Random springs in a harmonic fishbone chain: the zero-point energy

Atoms of mass 1 on the infinite fishbone chain (a backbone of A sites, each with two B sites hanging from it) have one displacement x each. An A site (1/3 of all) has 2 backbone bonds and 2 side bonds, and a B site has 1 side bond. A bond costs ½K(x_i − x_j)², with K = 2 (backbone) and 1 (side), and each site has a tether 4x². Independently, with probability 1/5, each backbone bond has its stiffness multiplied by 9.
Bound the quantum ground-state energy per atom, e, with ħ = 1.

Bounds and ranges, including those in percent, are rounded outwards (lower ends down, upper ends up). Gaps and other percentages come from the printed bounds.

Let ξ = 1 or 9 be the factor on a backbone bond's stiffness, so that ξ_k = ⟨ξᵏ⟩ = 2.6, 17, 146.6, 1313. With D the force-constant matrix in mass-weighted coordinates, e = ½ tr √D per atom. This is 1.618087 to 1.618088 if every ξ = 1, and 2.077093 to 2.077094 if every ξ = 9. It is jointly concave in the ξ's and, as a trace norm, jointly convex in their square roots. By Jensen's inequality, the uniform crystal with ξ = 2.6 gives e ≤ 1.7379, and that with ξ = 1.96 = ⟨√ξ⟩² gives e ≥ 1.6930. Raising one ξ lowers D^(−1/2), and with it the slope of e in any other, so e is also concave in the probability. Two pure domains thus give e ≥ 4/5 × 1.618087 + 1/5 × 2.077093 ≥ 1.7098.

At most μ₀ = 1 mode per atom can have ω > 0. The moments μ_k = tr Dᵏ per atom are sums over closed walks on the springs. Staying on one has the weight K(1/m_i + 1/m_j), and stepping to another at the same atom ±K/m (a tether is a spring with one end fixed). Using one backbone bond j times brings a factor ξ_j:
μ₁ = 28/3 + (4/3)ξ₁ = 12.8
μ₂ = 266/3 + (80/3)ξ₁ + (16/3)ξ₂ + (8/3)ξ₁² = 20002/75
μ₃ = 2572/3 + 408ξ₁ + 160ξ₂ + 80ξ₁² + (64/3)ξ₃ + 32ξ₁ξ₂ = 9720.8
μ₄ = 25298/3 + (16928/3)ξ₁ + (9728/3)ξ₂ + (4864/3)ξ₁² + (2560/3)ξ₃ + 1280ξ₁ξ₂ + (256/3)ξ₄ + (512/3)ξ₁ξ₃ + 96ξ₂² + (64/3)ξ₁²ξ₂ = 35861506/75

Now 2e sums ω over the modes, and μ_k sums ω²ᵏ. By Hölder's inequality, e ≤ ½√(μ₀μ₁) ≤ 1.7889 and e ≥ ½√(μ₁³/μ₂) ≥ 1.4020. Polynomials that are nonnegative for ω ≥ 0 and have no odd power beyond ω, summed over the modes, do better:
(ω − 3)²(ω − 7)²(ω² + 20ω + 121) = ω⁶ − 137ω⁴ + 9223ω² − 42000ω + 53361 ≥ 0, so 84000e ≤ 53361μ₀ + 9223μ₁ − 137μ₂ + μ₃, or e ≤ 1.7215.
ω(ω − 3)²(ω − 7)²(121ω³ + 2420ω² + 16741ω + 42000) = 121ω⁸ − 14477ω⁶ + 574183ω⁴ − 10257219ω² + 18522000ω ≥ 0, so 37044000e ≥ 10257219μ₁ − 574183μ₂ + 14477μ₃ − 121μ₄, or e ≥ 1.6475.

Such polynomials with n double roots need the moments up to μ_2n, and the best roots are Gauss nodes. The moments are exact, from an expansion in the fluctuations of ξ with the listed number of terms.
n | μ_2n/μ_(2n−1) | terms | e ≥ | e ≤ | gap/upper bound | seconds from n − 1 to n
2 | 49.2 | 47 | 1.677 | 1.721 | 2.6% | 0.003
3 | 58.0 | 150 | 1.7047 | 1.7163 | 0.68% | 0.003
4 | 61.8 | 396 | 1.71342 | 1.71522 | 0.10% | 0.005
5 | 64.6 | 952 | 1.71476 | 1.71515 | 0.023% | 0.008
6 | 66.7 | 2164 | 1.715068 | 1.715131 | 0.0037% | 0.01
8 | 69.3 | 10144 | 1.715123 | 1.715127 | 0.00023% | 0.05
In all, 1.715123 ≤ e ≤ 1.715127.

The random mixture lies 0.306% to 0.307% above two pure domains. At other probabilities, with n = 15:
probability | μ₁ | μ₂ | e ≥ | e ≤ | excess over domains
0.1 | 176/15 | 14498/75 | 1.666899 | 1.666900 | 0.174% to 0.176%
0.25 | 40/3 | 914/3 | 1.739014 | 1.739015 | 0.356% to 0.357%
0.5 | 16 | 1522/3 | 1.856091 | 1.856092 | 0.460% to 0.461%
0.75 | 56/3 | 2194/3 | 1.968936 | 1.968937 | 0.336% to 0.337%
0.9 | 304/15 | 65698/75 | 2.034426 | 2.034427 | 0.159% to 0.160%